Sums of squares for the gap of an AKLT chain with uniaxial anisotropy

On an infinite chain with the spin-1 states |+⟩, |0⟩, |−⟩, Ω has amplitudes ⋯A(s₁)A(s₂)⋯, where
A(+) = [[0,3], [0,0]]
A(0) = [[1,0], [0,−1]]
A(−) = [[0,0], [−1,0]]
In H = Σhᵢ, each h projects 2 adjacent sites on the kernel of their density matrix in Ω. Bound the bulk gap Δ.

All bounds are rounded outwards (lower ones down, upper ones up). The percentage width comes from the printed bounds, as does the percentage after “at least”, which is rounded down.

The entries of A(s₁)A(s₂) give the 2-site states that occur in Ω:
(1,1): −3|+−⟩ + |00⟩
(1,2): −3|+0⟩ + 3|0+⟩
(2,1): |0−⟩ − |−0⟩
(2,2): |00⟩ − 3|−+⟩
They span 4 of 9 dimensions. Products of length 2 span all 2×2 matrices and 3 sites have exactly 4 zero-energy states. So on any longer stretch those differ only by their end indices, and Ω is the infinite chain's only one. The range of h, split into the parts P that it does not mix, is the orthogonal complement, spanned by these orthogonal vectors (squared norms in brackets):
P₁: φ₁ = |++⟩ (1)
P₂: φ₂ = |−−⟩ (1)
P₃: φ₃ = |+0⟩ + |0+⟩ (2)
P₄: φ₄ = |+−⟩ + 3|00⟩ + |−+⟩ (11)
P₅: φ₅ = |0−⟩ + |−0⟩ (2)

The transfer map E(X) = ΣA(s)XA(s)ᵀ is [[1,9], [1,1]] on X₁₁,X₂₂ and −1 on X₁₂ (likewise transposed). From (x + 2)(x + 1)²(x − 4) = 0 its top eigenvalue is λ = 4, with left eigenvector L = diag(1, 3) and right R = diag(3, 1). The next in modulus is −2, so the correlation length is 1.44.

Upper bound. Superpose, with phases zˣ = e^(ikx), the states in which site x has B in place of A, where B(+) = 3e₁₂, B(0) = 0, B(−) = e₂₁ in matrix units eᵢⱼ. A term of H feels only the copies with B under it, and each φ with N ≠ 0 contributes:
φ | N = ⟨φ|BA + zAB⟩ | tr(N†LNR)/‖φ‖²
φ₃ | (−3+3z)e₁₂ | 9 − 9 cos k
φ₄ | (−3+3z)e₁₁ + (3−3z)e₂₂ | 108/11 − (108/11) cos k
φ₅ | (1−z)e₂₁ | 9 − 9 cos k
The sum 306/11 − (306/11) cos k, over λ²tr(LR) = 96, is the energy per site: 51/88 at k = π. Copies 0,1,2,3 sites apart overlap by 3/4, −9/16, 9/32, −9/64, and the Fourier sum of all overlaps is the squared norm per site, 3. So Δ ≤ 17/88. The single mode Σₓe^(ikx)(Oₓ − ⟨O⟩)Ω with O = Sᶻ and k = π gives 17/88. Optimizing B on 1, 2, 3, 4, 5 sites (8, 24, 72, 216, 648 parameters, 2 s) gives Δ ≤ 17/88, 0.18902, 0.18891, 0.18890, 0.18890 at k = π.

A short certificate, checked exactly, is M = 0.5{h₁,h₂} + 0.5{h₂,h₃} + {h₁,h₃} + ΣᵢΣ_P aᵢ(P) Pᵢ ≥ 0, where h = ΣP:
P | a₁, a₂, a₃ | 1 − Σa
P₁, P₂ | 0.2, 0.45, 0.19 | 0.16
P₃, P₅ | 0.21, 0.42, 0.21 | 0.16
P₄ | 0.2, 0.4, 0.24 | 0.16
The anticommutators have total weight 1 at each distance up to 2, as in H², and farther terms commute and have products ≥ 0. So the translates of M add up to at most H² − 0.16H, and Δ ≥ 0.16.

Lower bounds. Let εₘ be the least nonzero level of m consecutive terms with open ends. Terms more than 1 apart commute, so their products are ≥ 0, and ‖h‖ ≤ 1. Squaring the block and adding its translates, as Knabe did, then gives Δ ≥ (mεₘ − 1)/(m − 1). Gosset and Mozgunov's weights j(m + 1 − j) on the terms give (28/27)(ε₆ − 3/28) at m = 6. More flexibly, a semidefinite program makes Σᵢⱼhᵢhⱼ/(m − |i − j|) − γΣhᵢ/m + Y⊗1 − 1⊗Y ≥ 0 on the block, where Y acts on the excited states of m − 1 terms, within each class of strings that they connect. Over all translates Y cancels and only distant products are missing, so H² ≥ γH and Δ ≥ γ.
m | largest matrix | εₘ ≥ | Knabe | Gosset–Mozgunov | unknowns in Y | γ | seconds
2 | 7 | 1/2 | none | none | 5 | none | 0.02
3 | 19 | 0.3873 | 0.0809 | 0.121 | 59 | 0.173 | 0.07
4 | 51 | 0.3248 | 0.0997 | 0.148 | 525 | 0.18790 | 0.3
5 | 141 | 0.2861 | 0.107 | 0.156 | 4407 | 0.18853 | 19
6 | 393 | 0.2616 | 0.113 | 0.160 | – | not run | 0.4

What mattered at m = 4. Each version of that inequality is limited by a worst block state (uncertified), whose products at distance 0, 1, … add up to about the best γ, in units of its energy. With Y = 0 it has 14, 36, 36, 14% of its energy on successive terms (averaged over degenerate states), whereas Y forces equal shares.
version | % of its energy in the leading parts of h | products by distance | γ
Y = 0 | P₄: 42, P₃: 27, P₅: 27, P₁: 2, the rest: 2 | 1.000, −0.915, 0.027, 0.0002 | 0.111
no products beyond distance 1 | P₄: 40, P₃: 25, P₅: 25, P₁: 5, the rest: 5 | 1.000, −0.870 | 0.130
full | P₄: 39.0, P₃: 29.5, P₅: 29.5, P₁: 1.0, the rest: 1.0 | 1.000, −0.836, 0.023, 0.0004 | 0.18790
The best trial state puts 0.9, 0.9, 31.6, 35.0, 31.6% of its energy in P₁, P₂, P₃, P₄, P₅.

So 0.18853 ≤ Δ ≤ 0.18890, a width of 0.20% of the upper bound. The level ε₆ exceeds Δ by at least 38%. A ring of 9 sites has gap 0.234 (uncertified), but these bounds are for the infinite chain.